The scattering length of the tail 1/r⁶ − 1/r⁷ outside a hard core in the s wave, bounded by its Born series

In the continuum in three dimensions, H = −∇² + g v(r) (ħ = 1, mass ½), with v(r) = 1/r⁶ − 1/r⁷ outside a hard core at r = 1, where the wavefunction vanishes. At zero energy and ℓ = 0 the radial function R approaches 1 − a/r. How tightly do N Born terms confine a at g = 120 and g = −70, and what changes with ℓ = 1?

Bounds are rounded outwards (lower ones down, upper ones up), as is the limit on the eigenvalues x, but coefficients in formulas go to the nearest. Percentages, except shares of μ, come from the printed numbers.

Expand r R = Σ(−g)ⁿfₙ from the free solution f₀ = r − 1. Later orders are bounded and solve −fₙ₊₁″ = v fₙ with fₙ₊₁(1) = 0. Then a = 1 + m₀g − m₁g² + m₂g³ − …, with mₙ = fₙ₊₁(∞).

v f₀ = 1/r⁵ − 2/r⁶ + 1/r⁷
f₁ = 1/60 − 1/(12r³) + 1/(10r⁴) − 1/(30r⁵)
m₀ = 1/60 ≈ 0.01666667
v f₁ = 1/(60r⁶) − 1/(60r⁷) − 1/(12r⁹) + 11/(60r¹⁰) − 2/(15r¹¹) + 1/(30r¹²)
f₂ = 131/831600 − 1/(1200r⁴) + 1/(1800r⁵) + 1/(672r⁷) − 11/(4320r⁸) + 1/(675r⁹) − 1/(3300r¹⁰)
m₁ = 131/831600 ≈ 0.0001575277
v f₂ = 131/(831600r⁶) − 131/(831600r⁷) − 1/(1200r¹⁰) + 1/(720r¹¹) − 1/(1800r¹²) + 1/(672r¹³) − 61/(15120r¹⁴) + 29/(7200r¹⁵) − 53/(29700r¹⁶) + 1/(3300r¹⁷)
f₃ = 1129/648648000 − 131/(16632000r⁴) + 131/(24948000r⁵) + 1/(86400r⁸) − 1/(64800r⁹) + 1/(198000r¹⁰) − 1/(88704r¹¹) + 61/(2358720r¹²) − 29/(1310400r¹³) + 53/(6237000r¹⁴) − 1/(792000r¹⁵)
m₂ = 1129/648648000 ≈ 1.740543×10⁻⁶
m₃ ≈ 1.963130×10⁻⁸, m₄ ≈ 2.222106×10⁻¹⁰, m₅ ≈ 2.516940×10⁻¹², m₆ ≈ 2.851266×10⁻¹⁴

These are moments of a positive measure μ on the eigenvalues x of the Birman–Schwinger kernel K = √v (−∇²)⁻¹ √v, and a − 1 = ∫ g dμ/(1 + gx). Here Tr K = 1/60 ≈ 0.016667 and Tr K² = 1/7425 ≈ 0.00013468, which exceeds each x², so 0 < x < 1/86. For g > −86, Jensen's inequality for dμ shows that 1 + (g/60)/(1 + 131g/13860) is below a for repulsion and above it for attraction. For x dμ it gives a ≤ 1 + g/60 − (131g²/831600)/(1 + 1129g/102180). For (1 − 86x)dμ, whose mean is (m₁ − 86m₂)/(m₀ − 86m₁) = 2543/1011660, it gives a ≥ 1 + 0.00397958g/(1 + 2543g/1011660) + 0.0126871g/(1 + g/86). With m₀m₂ − m₁² ≈ 4.1941×10⁻⁹, m₀m₃ − m₁m₂ ≈ 5.3005×10⁻¹¹ and m₁m₃ − m₂² ≈ 6.2981×10⁻¹⁴, the two-point Gauss rule sharpens the first formula to 1 + (g/60 + 0.0000531040g²)/(1 + 0.0126379g + 0.0000150165g²). Decimals are shown rounded, while these formulas, the Born sums and the bounds use unrounded ones. The tables use such rules for N moments, fixing nodes at the ends of the range as needed (Radau, Lobatto), and gaps are relative to a − 1 as found by direct integration.

At g = 120 the series diverges, its radius being below m₀/m₁ ≈ 105.8:
N | Born sum | lower | upper | gap
1 | 3.000 | 1.83 | 3.00 | 116%
2 | 0.7316 | 1.937 | 2.053 | 11%
3 | 3.739 | 2.0024 | 2.025 | 2.2%
4 | −0.3315 | 2.01167 | 2.0165 | 0.48%
5 | 5.198 | 2.01203 | 2.012458 | 0.042%
6 | −2.318 | 2.0124064 | 2.012435 | 0.0028%
Direct integration (uncertified) gives 2.0124082, so the upper bound has 85% of the slack at N = 4.

At g = −70 the sector has no bound state, since 70 < 86:
N | Born sum | lower | upper | gap
1 | −0.1667 | −5.28 | −0.16 | 106%
2 | −0.9386 | −4.32 | −2.44 | 39%
3 | −1.536 | −4.12 | −3.57 | 11%
4 | −2.007 | −4.01 | −3.797 | 4.4%
5 | −2.380 | −3.851 | −3.81027 | 0.85%
6 | −2.676 | −3.8133 | −3.810872 | 0.050%
7 | −2.911 | −3.810950 | −3.81088684 | 0.0013%
Direct integration (uncertified) gives −3.81088721, so the four-term sum misses by 37% and the Gauss rule by 0.29%.

With ℓ = 1, R approaches r − a/r², r²R = Σ(−g)ⁿfₙ, f₀ = r³ − 1 and −fₙ₊₁″ + 2fₙ₊₁′/r = v fₙ with fₙ₊₁(1) = 0:
v f₀ = 1/r³ − 1/r⁴ − 1/r⁶ + 1/r⁷
f₁ = 39/280 − 1/(4r) + 1/(10r²) + 1/(28r⁴) − 1/(40r⁵)
m₀ = 39/280 ≈ 0.1392857
v f₁ = 39/(280r⁶) − 109/(280r⁷) + 7/(20r⁸) − 1/(10r⁹) + 1/(28r¹⁰) − 17/(280r¹¹) + 1/(40r¹²)
f₂ = 100267/302702400 − 39/(7840r⁴) + 109/(11200r⁵) − 7/(1080r⁶) + 1/(700r⁷) − 1/(2464r⁸) + 17/(30240r⁹) − 1/(5200r¹⁰)
m₁ = 100267/302702400 ≈ 0.0003312395
m₂ ≈ 1.841912×10⁻⁶, m₃ ≈ 1.122098×10⁻⁸
Now Tr K = 3/280 ≈ 0.010714 and Tr K² = 2593/60540480 ≈ 0.000042831, so 0 < x < 1/152. For g > −152, 1 + 0.0974786g/(1 + 0.000576462g) + 0.0418071g/(1 + g/152) ≤ a ≤ 1 + 39g/280 − 0.000331240g²/(1 + 0.00556066g). At g = 120 that is 14.744 ≤ a ≤ 14.854, around the integrated 14.7922, a gap of 0.80% instead of 2.2%. The Gauss rule 1 + (39g/280 + 0.000572598g²)/(1 + 0.00648909g + 2.20793×10⁻⁶ g²) gives a ≥ 14.7861. Numerically, the largest x is 1/160.1 instead of 1/88.27, and its share of μ 33% instead of 81%.